The hyperfine ground state of an organic radical with 14 nuclei

A spin 1/2, S₁, has H = Σ A S₁·I (model values, MHz) with 3 × ¹⁴N (I = 1, A = 5), 2 × ¹H (I = 1/2, A = 4), 3 × ¹H (I = 1/2, A = 1), 2 × ¹⁴N (I = 1, A = −20) and 4 × ²H (I = 1, A = −24). Bound the lowest energy E₀.

Bounds are rounded outwards (lower ones down, upper ones up), term by term in the sums for δ. Errors come from the printed bounds.

E₀ is at least the sum of the minima of H's parts, and for spins a ≤ b a dot product lies between −a(b+1) and ab. Nucleus by nucleus, E₀ ≥ −3×5×(1/2)×(1 + 1) − 2×4×(1/2)×(1/2 + 1) − 3×1×(1/2)×(1/2 + 1) − 2×20×(1/2)×1 − 4×24×(1/2)×1 = −91.25.

Call the groups' total spins S₂ to S₆. A star of bonds has no sign problem, so by Perron–Frobenius the ground state has each at its largest size, K = 3×1 = 3 for S₂, 2×1/2 = 1 for S₃, 3×1/2 = 3/2 for S₄, 2×1 = 2 for S₅ and 4×1 = 4 for S₆. Lieb–Mattis gives its total spin, S = |3 + 1 + 3/2 − 2 − 4 − 1/2| = 1. The collinear state gives E₀ ≤ −(1/2)×(5×3 + 4×1 + 1×3/2 + 20×2 + 24×4) = −78.25, and group by group E₀ ≥ −5×(1/2)×(3 + 1) − 4×(1/2)×(1 + 1) − 1×(1/2)×(3/2 + 1) − 20×(1/2)×2 − 24×(1/2)×4 = −83.25.

Slice the couplings into nested layers, each with one coupling to a sum of spins S(…):
  S₁·S₂ ≥ −1×(1/2)×(3 + 1) = −2
  3 S₁·S(2,3) ≥ −3×(1/2)×(4 + 1) = −7.5
  S₁·S(2,3,4) ≥ −1×(1/2)×(11/2 + 1) = −3.25
  −20 S₁·S₅ ≥ −20×(1/2)×2 = −20
  −24 S₁·S₆ ≥ −24×(1/2)×4 = −48
So E₀ ≥ −80.75.

The negative couplings give at least −68, and the positive ones can be treated better. For spin 1/2 and A > 0 the ground state has every group up and the central spin down, mixed with single flip-flops. Its energy is −ΣAK/2 − δ, where the secular equation reads δ = Σ A²K/(2ΣAK + 2δ − A). Here 2ΣAK = 41 and A²K = 5²×3 = 75, 4²×1 = 16, 1²×3/2 = 1.5. The right side falls with δ, so upper and lower bounds alternate, starting from half the largest A:
  δ ≤ 2.5 gives δ ≥ 75/41 + 16/42 + 1.5/45 ≥ 1.829 + 0.38 + 0.033 = 2.242
  δ ≥ 2.242 gives δ ≤ 75/40.484 + 16/41.484 + 1.5/44.484 ≤ 1.853 + 0.386 + 0.034 = 2.273
  δ ≤ 2.273 gives δ ≥ 75/40.546 + 16/41.546 + 1.5/44.546 ≥ 1.8497 + 0.3851 + 0.0336 = 2.2684
  δ ≥ 2.2684 gives δ ≤ 75/40.5368 + 16/41.5368 + 1.5/44.5368 ≤ 1.8502 + 0.3853 + 0.0337 = 2.2692
So E₀ ≥ −68 − (41/4 + 2.2692) = −80.5192.

From above, couple spins of sizes a and b to c (a ⊗ b → c), step by step. In a coupled state Sᵢ acts as gᵢS(X) (projection theorem), with g = 1 at first. Joining X to Y adds the energy G times the product S(X)·S(Y), where G = Σ A gᵢgⱼ over the bonds between them:
  Align S(1,5,6) to 13/2: g = 1/13 for spin 1/2, 4/13 for spin 2 and 8/13 for spin 4, inner bonds −20×1 − 24×2 = −68.
  Align S(2,3,4) to 11/2: g = 2/11 for spin 1, 3/11 for spin 3/2 and 6/11 for spin 3.
  S(1,5,6) with S(2,3,4), 13/2 ⊗ 11/2 → 1: product (2 − 48.75 − 35.75)/2 = −41.25, G = 5×(1/13)×(6/11) + 4×(1/13)×(2/11) + 1×(1/13)×(3/11) = 41/143, energy −615/52.
So E₀ ≤ −68 − 615/52 = −4151/52, with S = 1.

Diagonalizing 722 states certifies −79.917 ≤ E₀ ≤ −79.916 MHz. Measured from the upper end, and relative to the 1.666 that it gains below the collinear state, the errors are 680% for nuclei, 200% for groups, 50% for layers, 36% for δ and 5.3% for the coupled state. At total Sᶻ = 1, ⟨Sᶻ⟩ ≈ 0.278 for S₁, −1.499 for S₂, −0.500 for S₃, −0.750 for S₄, 1.162 for S₅ and 2.309 for S₆.